Sturmian bounds for Be₂He₂H₄¹⁵⁺ as a piece of the triangular lattice

Nuclei 1–8, of charges 2, 4, 1, 1, 1, 1, 4, 2, are fixed in the xy plane at (0,1), (2,1), (2,3), (3,2), (4,1), (5,0), (5,2) and (7,2), with x in units of 0.25 and y in units of 0.25√3. An electron in ℝ³, at distances r₁, …, r₈ from them, has H = −½Δ − 2/r₁ − 4/r₂ − 1/r₃ − 1/r₄ − 1/r₅ − 1/r₆ − 4/r₇ − 2/r₈ in atomic units. We enclose its ground energy E.

Bounds are rounded outwards (lower ones down, upper ones up), and the ratios Mv/v up for E's lower bound and down for its upper one. Gaps and percentages of −E come from the printed bounds.

The point group C₂h makes the sites within {1,8}, {2,7}, {3,6} and {4,5} equivalent. The table gives the distances Rᵢⱼ, the potential of the other charges Zⱼ, and ⟨H⟩ (rounded up) in each nucleus's own 1s orbital. Distances, overlaps and matrices are shown rounded, but used unrounded.
site | to 1 | to 2 | to 3 | to 4 | to 5 | to 6 | to 7 | to 8 | Σ Zⱼ/Rᵢⱼ | 1s energy
1 | 0 | 0.5 | 1 | 0.866 | 1 | 1.32 | 1.32 | 1.80 | 16.0 | −15.5
2 | 0.5 | 0 | 0.866 | 0.5 | 0.5 | 0.866 | 0.866 | 1.32 | 16.4 | −23.9
3 | 1 | 0.866 | 0 | 0.5 | 1 | 1.5 | 0.866 | 1.32 | 16.4 | −11.6
4 | 0.866 | 0.5 | 0.5 | 0 | 0.5 | 1 | 0.5 | 1 | 25.3 | −13.1
Site 2 gives E ≤ −23.9, and merging all 16 units of charge gives E ≥ −128.

In the inner product of −½Δ + k²/2, k/rᵢ = Σₙ Pᵢₙ/n, where Pᵢₙ projects on the n² Sturmians of shell n about site i (hydrogen orbitals, all with exponent k). So H ≥ −k²/2 exactly when K = Σ ZᵢPᵢₙ/n is at most k (Birman–Schwinger). Past shell N, replacing 1/n by 1/(N+1) raises K and gives a lower bound on E, while replacing it by 0 gives an upper bound. As Σₙ Pᵢₙ = 1, either leaves a finite matrix.

For N = 1, K ≤ 8 + ½Σ ZᵢPᵢ₁, and that sum's nonzero eigenvalues are those of Mᵢⱼ = S(Rᵢⱼ)Zⱼ, with the overlap S(R) = (1+kR)e^(−kR). For a positive v, the top one lies between the least and greatest (Mv)ᵢ/vᵢ (Collatz–Wielandt). At k = 10.2, S(0.5) = 0.037, S(0.866) = 0.0014 and the rest are under 0.0005. Here are M, with its columns summed over equivalent sites, and a v:
M | 1,8 | 2,7 | 3,6 | 4,5 | v | Mv/v
1 | 2.000 | 0.149 | <0.001 | 0.002 | 1 | 2.152
2 | 0.074 | 4.006 | 0.003 | 0.074 | 1 | 4.158
3 | 0.001 | 0.011 | 1.000 | 0.038 | 1 | 1.050
4 | 0.004 | 0.298 | 0.038 | 1.037 | 1 | 1.377
So K ≤ 8 + 4.158/2 ≤ 10.2, and E ≥ −52.02.
For the upper bound, K ≥ Σ ZᵢPᵢ₁. At k = 4.9, S(0.5) = 0.298, S(0.866) = 0.075, S(1) = 0.044, S(1.32) = 0.011, S(1.5) = 0.0054 and S(1.80) = 0.0014. Here are M, with its columns summed over equivalent sites, and a v:
M | 1,8 | 2,7 | 3,6 | 4,5 | v | Mv/v
1 | 2.003 | 1.237 | 0.055 | 0.119 | 1 | 5.951
2 | 0.618 | 4.301 | 0.151 | 0.595 | 3 | 4.904
3 | 0.111 | 0.602 | 1.005 | 0.342 | 0 | –
4 | 0.238 | 2.382 | 0.342 | 1.298 | 2 | 4.989
So K reaches 4.904 ≥ 4.9, and E ≤ −12.005.

More shells, with k tuned, give these bounds in interval arithmetic. Only functions invariant under C₂h are needed, as the ground state is positive.
N | functions | tail 16/(N+1) | lower | upper | gap/(−E) | time
1 | 4 | 8 | −50.2 | −12.3 | 148% | 20 ms
2 | 16 | 16/3 | −33.2 | −16.9 | 64% | 10 ms
3 | 40 | 4 | −28.2 | −21.0 | 28% | 20 ms
4 | 80 | 16/5 | −26.7 | −23.5 | 12% | 20 ms
6 | 224 | 16/7 | −25.93 | −25.11 | 3.2% | 70 ms
8 | 480 | 16/9 | −25.78 | −25.45 | 1.3% | 0.2 s
12 | 1456 | 16/13 | −25.699 | −25.599 | 0.39% | 2.0 s
13 | 1820 | 8/7 | −25.692 | −25.611 | 0.32% | 3.1 s
From N = 8 to 13 the gap falls like N^−2.9. The upper bound passes site 2's −23.9 by N = 6. An uncertified Ritz calculation in 434 Gaussians gives −25.661.

A cut only misprices the weight beyond it. Here, uncertified, are the N = 13 trial state's weights ⟨Pᵢₙ⟩ in percent, the Gaussians' ⟨1/rᵢ⟩ = −∂E/∂Zᵢ, and the same derivative of the N = 2 lower bound.
site | n=1 | 2 | 3 | 4 | 5 | 6 | n>6 | ⟨1/rᵢ⟩ | at N=2
1 | 2.2 | 10.4 | 22.4 | 22.4 | 14.9 | 10.8 | 16.9 | 1.27 | 2.60
2 | 34.8 | 20.8 | 17.2 | 13.6 | 6.7 | 2.5 | 4.4 | 2.66 | 4.91
3 | 0.8 | 6.8 | 24.5 | 35.6 | 18.3 | 4.8 | 9.2 | 1.24 | 2.48
4 | 19.2 | 39.6 | 27.5 | 8.5 | 1.7 | 1.0 | 2.5 | 2.37 | 2.81
So ⟨−½Δ⟩ ≈ −25.66 + 4×1.27 + 8×2.66 + 2×1.24 + 2×2.37 ≈ 7.9. Cutting only some sites from 8 shells to 2 drops the lower bound from −25.78 to −27.78 for {1,8} (7.8% of −E), −27.57 for {2,7} (7.0%), −26.66 for {3,6} (3.4%) and −26.00 for {4,5} (0.86%).

Taking one nucleus away, with the others fixed, releases its repulsion less the rise in E:
removed | N | new E | repulsion lost | net energy released
1 | 8 | [−23.56, −23.34] | [32.087, 32.088] | [29.73, 30.04]
2 | 8 | [−19.78, −19.46] | [65.760, 65.761] | [59.52, 59.93]
3 | 8 | [−24.55, −24.23] | [16.416, 16.417] | [14.95, 15.36]
4 | 8 | [−23.53, −23.18] | [25.309, 25.310] | [22.79, 23.23]
Losing nucleus 2 provably releases most among these.